Lowest energy at 4 flux quanta per cell in a hexagonal lattice with plane group p6

A spinless charge in the infinite plane has H = (−i∇ − A)² + V, with

V = 0.2 C₁ − 0.2 C₂ − 0.1 C₃
C₁ = cos x + cos y + cos(x − y)
C₂ = cos(2x − y) + cos(x − 2y) + cos(x + y)
C₃ = cos(3x − 2y) + cos(2x + y) + cos(x − 3y)

The coordinates are the phases bᵢ·r of the cell's reciprocal basis, so ∇² = ∂x² + ∂x∂y + ∂y², with energies in units of ħ²b₁²/2m. Reciprocal vectors G = (h, j) have integer entries, and |G|² = h² + hj + j². Lengths are in units of 1/b₁. The field B = curl A is uniform, and B times the cell's area is 2π × 4. Bound the bottom E₀ of the spectrum.

Bounds are rounded outwards (lower ones down, upper ones up) unless marked ≈, and the factors exp(−X/2) and √(1 − exp(−X)) below are rounded up. Percentages come from the printed numbers.

The cell's area is 4π²/√0.75, so B ≈ 0.5513289, and without V the Landau levels are (2n + 1)B. Term by term V ≥ −(0.2×3 + 0.2×3 + 0.1×3) = −1.5, and subdividing the cell proves V ≥ v = −0.751. Hence E₀ ≥ B + v ≥ −0.200. By the diamagnetic inequality, E₀ is also at least its value with no field, which plane waves put above −0.085. To mix the two, let K = (−i∇ − A)² ≥ B and write H = 0.7K + (0.3K + V). The bracket is at least the bottom of −0.3∇² + V, which plane waves put above −0.241. So E₀ ≥ 0.7B − 0.241 ≥ 0.144, better than either.

Let P project on the lowest Landau level. It turns a wave exp(iG·r) into exp(−X/2) times a unitary, with X = |G|²/2B. These are the waves of V and V²:

wave | G² | sum of coefficients' sizes ≤ | X | exp(−X/2) ≤
C₁ | 1 | 3 | 0.907 | 0.636
C₂ | 3 | 3 | 2.72 | 0.257
C₃ | 7 | 3 | 6.35 | 0.042
C₄ = cos 2x + cos 2y + cos(2x − 2y) | 4 | 3 | 3.628 | 0.164
C₅ = cos(3x − y) + cos(2x − 3y) + cos(x + 2y) | 7 | 3 | 6.35 | 0.042
C₆ = cos 3x + cos 3y + cos(3x − 3y) | 9 | 3 | 8.16 | 0.017
C₈ = cos(4x − y) + cos(3x − 4y) + cos(x + 3y) | 13 | 3 | 11.8 | 0.003
C₉ = cos(4x − 3y) + cos(3x + y) + cos(x − 4y) | 13 | 3 | 11.8 | 0.003
C₁₀ = cos 4x + cos 4y + cos(4x − 4y) | 16 | 3 | 14.5 | 0.001
C₁₁ = cos(5x − 3y) + cos(3x + 2y) + cos(2x − 5y) | 19 | 3 | 17.2 | 0.001
C₁₂ = cos(5x − y) + cos(4x − 5y) + cos(x + 4y) | 21 | 3 | 19.0 | 0.001
C₁₃ = cos(6x − 4y) + cos(4x + 2y) + cos(2x − 6y) | 28 | 3 | 25.4 | 0.001

So ‖PVP‖ ≤ 0.6×0.636 + 0.6×0.257 + 0.3×0.042 = 0.5484. Each wave leaks out of the level with amplitude √(1 − exp(−X)), so the squared coupling to higher levels is at most (0.6×0.773 + 0.6×0.967 + 0.3×1)² ≤ 1.807. It's also at most ‖PV²P‖, and
V² = 0.135 − 0.02 C₁ + 0.06 C₂ − 0.03 C₃ − 0.06 C₄ − 0.04 C₅ + 0.02 C₆ + 0.02 C₈ − 0.02 C₉ + 0.02 C₁₀ + 0.02 C₁₁ + 0.01 C₁₂ + 0.005 C₁₃
makes that at most 0.135 + 0.06×0.636 + 0.18×0.257 + 0.09×0.042 + 0.18×0.164 + 0.12×0.042 + 0.06×0.017 + 0.06×0.003 + 0.06×0.003 + 0.06×0.001 + 0.06×0.001 + 0.03×0.001 + 0.015×0.001 ≤ 0.260. The two blocks of H are at least B − 0.5484 ≥ 0.0029 and 3B + v ≥ 0.9029. The 2×2 matrix with that diagonal and squared coupling 0.26 gives E₀ ≥ −0.228, which is no improvement. From above, the level's Gaussian state damps each wave by exp(−X). Centred at (2/3, 4/3)π, where C₁ ≈ −1.50, C₂ ≈ 3.00 and C₃ ≈ −1.50, it gives E₀ ≤ 0.391.

The unitaries for (1, 0) and (0, 1) commute up to exp(±2πi × 1/4), so they reduce to 4×4 clock and shift matrices, times phases exp(iθ₁) and exp(iθ₂). Now let P keep N levels. At each θ, Ritz's method gives an upper bound. Any E < (2N + 1)B + v is a lower one if no eigenvalue falls below it on subtracting [PV²P − (PVP)²]/[(2N + 1)B + v − E] (Schur). The best state's energy is stationary in θ, so a grid of half-spacing δ misses it by at most ½Σ|V(G)|(|h| + |j|)²δ² ≈ 5.30δ², an allowance that the lower bounds include.

N | (2N + 1)B + v | E₀ ≥ | E₀ ≤ | width/(B − E₀) | allowance for θ | time
1 | 0.90 | 0.158 | 0.305 | 52% | 0.0011 | 0.3 s
2 | 2.01 | 0.242 | 0.305 | 22% | 0.0011 | 0.3 s
4 | 4.21 | 0.2651 | 0.2678 | 0.95% | 1.4×10⁻⁵ | 0.8 s
8 | 8.62 | 0.26625 | 0.26681 | 0.20% | 1.4×10⁻⁵ | 1.5 s
20 | 21.85 | 0.266344 | 0.266359 | 0.0053% | 1.4×10⁻⁵ | 6.5 s

So 0.266344 ≤ E₀ ≤ 0.266359, and the lattice lowers the energy by between 0.284969 and 0.284985. The lowest level's upper bound alone finds 86% of the proved 0.284969. At other fields:

flux quanta | B | E₀ | B − E₀
0 | 0 | [−0.085, −0.084] | [0.084, 0.085]
2 | 0.2757 | [0.062, 0.064] | [0.211, 0.214]
4 | 0.5513289 | [0.266344, 0.266359] | [0.284969, 0.284985]
8 | 1.1027 | [0.716, 0.717] | [0.385, 0.387]